Two qubits with XX coupling, and two modes with transverse coupling

With Pauli matrices X, Y, Z and untruncated oscillators a and b, in units of a's quantum,
H = Z₁ + Z₂ + 0.5X₁X₂ + a†a + 2b†b + 0.6(X₁ + X₂)(a + a†) + 0.3X₁(b + b†).
Bound the ground energy E from below, by sums of squares and by constraints on the ground state's moments.

Bounds are rounded outwards (lower ones down, upper ones up). Gaps and percentages come from the printed numbers, unless stated otherwise.

H is real and commutes with Z₁Z₂(−1)^(a†a + b†b). A Ritz state with up to 10 quanta gives E ≤ −2.30176832, which is S ≈ 0.240 below the uncoupled level at −2.062. Dropping the squares A†A with A = 0.6(X₁ + X₂) + a and 2A†A with A = 0.15X₁ + b leaves −0.765 + Z₁ + Z₂ − 0.22X₁X₂, so E ≥ −2.7771, a gap of 2.0 S.

Any other squares A†A may be dropped too, if what remains acts on the qubits alone. Letting A combine a, a†, b, b† and qubit operators of the same symmetry gives −2.3100, closing 98% of that gap. Further terms in A, the best pair first, with the runners-up in brackets:
Z₂a and Z₂a†: −2.3050, 99% closed (in their place, the pair with Z₁a would reach about −2.3052 and that with X₁X₂a −2.3057).
X₁X₂b and X₁X₂b†: −2.3036, 99.6% closed (in their place, the pair with Z₁a would reach about −2.3039 and that with iY₁X₂a −2.3041).

Pruned and rounded, such a certificate is H = R + Σ Qᵢⱼvᵢ†vⱼ, with Q positive semidefinite and given by its lower triangle:
v = (X₁, iY₁, X₂, iY₂, iZ₁Y₂, a, a†, b, b†, Z₂a),
Q = [0.605; −0.439, 0.362; 0.318, −0.17, 0.563; −0.265, 0.163, −0.496, 0.475; −0.095, 0.074, −0.068, 0.065, 0.019; 0.403, −0.172, 0.404, −0.218, −0.046, 0.842; 0.197, −0.172, 0.196, −0.218, −0.046, 0, 0.157; 0.238, −0.056, −0.014, −0.017, −0.011, −0.026, −0.009, 1.99; 0.062, −0.056, 0.014, −0.017, −0.011, 0.009, 0.026, 0, 0.01; 0, 0, 0, 0, 0, 0, 0, 0, 0, 0.001].
Expanding reproduces H's terms with oscillators, for example:
X₁a: 0.403 + 0.197 = 0.6
X₂a: 0.404 + 0.196 = 0.6
X₁b: 0.238 + 0.062 = 0.3
a†a: 0.842 + 0.157 + 0.001 = 1
b†b: 1.99 + 0.01 = 2
iY₁a: 0.172 − 0.172 = 0
iY₂a: 0.218 − 0.218 = 0
iY₁b: 0.056 − 0.056 = 0
X₂b: −0.014 + 0.014 = 0
iY₂b: 0.017 − 0.017 = 0
What remains is R = −2.191 − 0.008(Z₁ − Z₂) − 0.136(X₁X₂ + Y₁Y₂ + Z₁Z₂), whose lowest eigenvalue gives E ≥ −2.328. This short version closes 94% of the first gap.

Allowing every A that is linear in the oscillators is the same as minimizing ⟨H⟩ over moments of degree 2 with all ⟨A†A⟩ ≥ 0, and gives −2.30211. An eigenstate also has ⟨[H, O]⟩ = 0, which that optimum violates. Of the most violated cases, these four gain most, with shares from unrounded bounds:
[H, X₁X₂a²] = −1.2(X₁a + X₂a) − 2X₁X₂a² + 2i(X₁Y₂a² + Y₁X₂a²) has the mean −0.0061. Imposed alone, it closes under 1% of what is left.
[H, X₂a] = −0.6 − 0.6X₁X₂ − X₂a + 2iY₂a has the mean 0.0020. Imposed alone, it closes under 1% of what is left.
[H, X₁a] = −0.6 − 0.6X₁X₂ − X₁a + 2iY₁a has the mean 0.0015. Imposed alone, it closes under 1% of what is left.
[H, Z₁X₂a] = −0.6Z₁ − 0.6iY₁X₂ − iY₁a − Z₁X₂a + 2iZ₁Y₂a − 1.2i(Y₁X₂a² + Y₁X₂a†a) − 0.6i(Y₁X₂ab + Y₁X₂b†a) has the mean 0.0012. Imposed alone, it closes under 1% of what is left.
A ground state has ⟨O†[H, O]⟩ ≥ 0 as well, since O cannot lower its energy. The cases that limit the fourth moments are
O = a²: ⟨1.2(X₁a†²a + X₂a†²a) + 2a†²a²⟩ ≤ 0.
O = ab: ⟨0.3X₁a†b†a + 0.6(X₁a†b†b + X₂a†b†b) + 3a†b†ab⟩ ≤ 0.
O = b²: ⟨0.6X₁b†²b + 4b†²b²⟩ ≤ 0.

In the table O runs over the products whose commutator fits the degree, and ⟨Oᵢ†[H, Oⱼ]⟩ is a positive matrix.
constraints | moments | lower bound | gap/S | time
degree 2: squares | 65 | −2.30211 | 0.0014 | 20 ms
and [H, O] | 65 | −2.30192 | 6.3e-4 | 30 ms
and O†[H, O] | 65 | −2.30192 | 6.3e-4 | 70 ms
degree 4: squares alone | 291 | −2.30211 | 0.0014 | 0.3 s
and O†[H, O] for O = a², ab, b² | 291 | −2.301829 | 2.5e-4 | 0.3 s
and [H, O] | 291 | −2.301792 | 9.9e-5 | 0.4 s
and O†[H, O] | 291 | −2.30176835 | 1.3e-7 | 2 s
Squares of degree 4 alone gain nothing, as their quartic terms cannot cancel. The solver's residuals are bounded with the ground state's ‖aᵏψ‖ ≤ 1.2ᵏ and ‖bᵏψ‖ ≤ 0.15ᵏ, which follow from taking those powers for O. Maximizing ⟨H⟩ under the last row's constraints gives E ≤ −2.3017683 with no trial state.

With ⟨H⟩ held below the Ritz bound, the sixth row encloses these moments of the equal mixture of ground states:
moment | first row's optimum (uncertified) | proved
⟨Z₁⟩ | −0.893 | [−0.8936, −0.8935]
⟨Z₂⟩ | −0.906 | [−0.9065, −0.9064]
⟨X₁X₂⟩ | 0.001 | [0.0004, 0.0006]
⟨X₁a⟩ | −0.270 | [−0.2693, −0.2692]
⟨X₂a⟩ | −0.266 | [−0.2647, −0.2646]
⟨X₁b⟩ | −0.084 | [−0.0843, −0.0842]
⟨a²⟩ | 0.322 | [0.3203, 0.3204]
⟨a†a⟩ | 0.176 | [0.1739, 0.1741]
⟨b†b⟩ | 0.008 | [0.0075, 0.0076]